Bounds on the spin states of an octahedral d⁴ complex

The cluster has seven orbitals and eight electrons, with model parameters in eV:
- ion A: orbitals xz, yz, xy, z² and x²−y² at ε = −9.4, with z² and x²−y² raised by 1.5; U = 5, J = 0.8
- ligand L: orbitals z² and x²−y² at ε = 0; no interaction
Each atom has Σ εᵢnᵢ + U Σ nᵢ↑nᵢ↓, plus Kanamori's (U − 5J/2)nᵢnⱼ − 2J Sᵢ·Sⱼ + J(c†ᵢ↑c†ᵢ↓cⱼ↓cⱼ↑ + h.c.) for each pair of its orbitals. The hopping −t Σσ (c†ᵢσ cⱼσ + h.c.) has t = 1.36 for A(z²)–L(z²) and A(x²−y²)–L(x²−y²). Ligand orbitals are named after the d orbitals whose symmetry they share.

E(S) is this finite model's lowest energy with total spin S, measured from −20.5 eV, the rounded minimum without hopping. Which spin is lowest, and how much of the Hilbert space does a proof need?

Bounds are rounded outwards (lower ones down, upper ones up, after a tiny safety margin that can shift even round values). Differences and percentages come from the printed numbers.

Write n(s) for an atom with n electrons and spin s. The atomic multiplets used below are
- A: 4(2) at −20.5; 4(1) at −18.311 and −15.8; 4(0) at −16.711 and −14.2; 5(5/2) at −18; 5(3/2) at −14.9, −14 and −12.4; 5(1/2) at −12.5; 6(2) at −8.8 and −7.3; 6(1) at −5.6
- L: 0 for any filling

Sort the states of spin S into classes by the multiplet on each atom. If a state's parts have lengths xₖ, then ⟨H⟩ ≥ Σ fₖxₖ² − 2Σ τₖₗxₖxₗ, where fₖ is class k's atomic energy and τₖₗ, for l < k, is the norm of the hopping between two classes. So this comparison matrix's lowest eigenvalue bounds E(S) from below. H also conserves the parity of the electron count in each of {A(z²), L(z²)}, {A(x²−y²), L(x²−y²)}, A(xz), A(yz) and A(xy), so each parity sector can have its own matrix, and E(S) is at least the least of their bounds. Numerically a lowest state lies in (even, even, odd, even, odd) for S = 0, (even, even, even, odd, odd) for S = 1 and (even, odd, odd, odd, odd) for S = 2. There the matrix has 11 classes for S = 0, 16 classes for S = 1 and eight classes for S = 2, of which the table lists the main ones.

class | A L | f | τ to earlier rows, S = 0 | τ to earlier rows, S = 1 | τ to earlier rows, S = 2 | x² at the bound, S = 2 | true weight
1 | 4(2) 4(0) | 0 | no such state | no such state | – | 0.770 | 0.780
2 | 4(1) 4(0) | 2.189 | no such state | – | no such state | – | –
3 | 5(5/2) 3(1/2) | 2.5 | no such state | no such state | 1.49 to 1 | 0.166 | 0.164
4 | 4(0) 4(0) | 3.789 | – | no such state | no such state | – | –
5 | 4(1) 4(0) | 4.7 | no such state | – | no such state | – | –
6 | 5(3/2) 3(1/2) | 5.6 | no such state | 2.18 to 2, 0.381 to 5 | no such state | – | –
7 | 4(0) 4(0) | 6.3 | – | no such state | no such state | – | –
8 | 5(3/2) 3(1/2) | 6.5 | no such state | no such state | 1.55 to 1 | 0.042 | 0.039
9 | 5(1/2) 3(1/2) | 8 | 2.67 to 4, 0.466 to 7 | 1.54 to 2, 0.269 to 5 | no such state | – | –
10 | 5(3/2) 3(1/2) | 8.1 | no such state | no such state | 0.962 to 1 | 0.012 | 0.010
11 | 6(2) 2(1) | 11.7 | no such state | 2.09 to 6 | no such state | – | –
12 | 6(2) 2(0) | 13.2 | no such state | no such state | 1.82 to 3, 1.36 to 8, 1.18 to 10 | 0.007 | 0.005
13 | 6(1) 2(0) | 14.9 | no such state | 1.52 to 6, 1.32 to 9 | no such state | – | –
14 | 6(1) 2(1) | 14.9 | 2.29 to 9 | 0.762 to 6, 1.87 to 9 | no such state | – | –
the rest | … | … | … | … | … | 0.003 | 0.002

With their entries unrounded, the whole matrices' lowest eigenvalues are at least 2.290, 0.608 and −1.175. Next, keep all states below a cut in f. Alone they give an upper bound. Keeping their coupling to the rest, whose own block is replaced by floors from its comparison matrix, gives a lower bound. For S = 2 the cuts keep 2, 7, 19, 55 and 95 of 140 states. The last row is a verified diagonalization, and the others took 2.4 s in all.

method | E(0) | E(1) | E(2)
classes by charge alone | ≥ 1.955 | ≥ 0.410 | ≥ −1.580
classes by multiplet | ≥ 2.250 | ≥ 0.535 | ≥ −1.176
classes by multiplet and parity | ≥ 2.290 | ≥ 0.608 | ≥ −1.175
cut at 1 eV | ≥ 2.290 | ≥ 0.608 | [−1.175, 0.001]
cut at 3 eV | ≥ 2.290 | [0.608, 2.189] | [−1.175, −0.694]
cut at 6 eV | [2.290, 3.789] | [0.608, 1.128] | [−1.175, −0.694]
cut at 10 eV | [2.290, 2.494] | [0.608, 0.852] | [−1.153, −1.045]
cut at 16 eV | [2.310, 2.405] | [0.658, 0.702] | [−1.138, −1.127]
all states | [2.3152, 2.3153] | [0.6603, 0.6604] | [−1.1373, −1.1372]

For S = 2 the multiplet bound in the sector shown misses the last row's upper end by 0.0378 eV, or 3.3% of |E(2)|, which measures the gain from hopping. Making the true state's couplings between classes all negative changes nothing, so the slack comes from its parts not attaining the norms and floors. The ground state is a quintet, as the same diagonalization puts the spins not shown at or above 2.32 eV, and the triplet is 1797.5 to 1797.7 meV higher. Given its upper bound, the rows down to classes by charge alone already exclude the other spins shown.

With every hopping scaled, the bound by multiplet and parity and a numerical eigenvector give these brackets.

factor | E(0) | E(1) | E(2) | width/|E(2)|
0.25 | [3.68388, 3.68405] | [2.07726, 2.07763] | [−0.08454, −0.08430] | 0.28%
0.5 | [3.3806, 3.3830] | [1.7561, 1.7611] | [−0.3258, −0.3224] | 1.1%
1.5 | [0.741, 0.821] | [−1.021, −0.854] | [−2.375, −2.246] | 5.7%
2 | [−1.108, −0.947] | [−2.971, −2.631] | [−3.828, −3.548] | 7.9%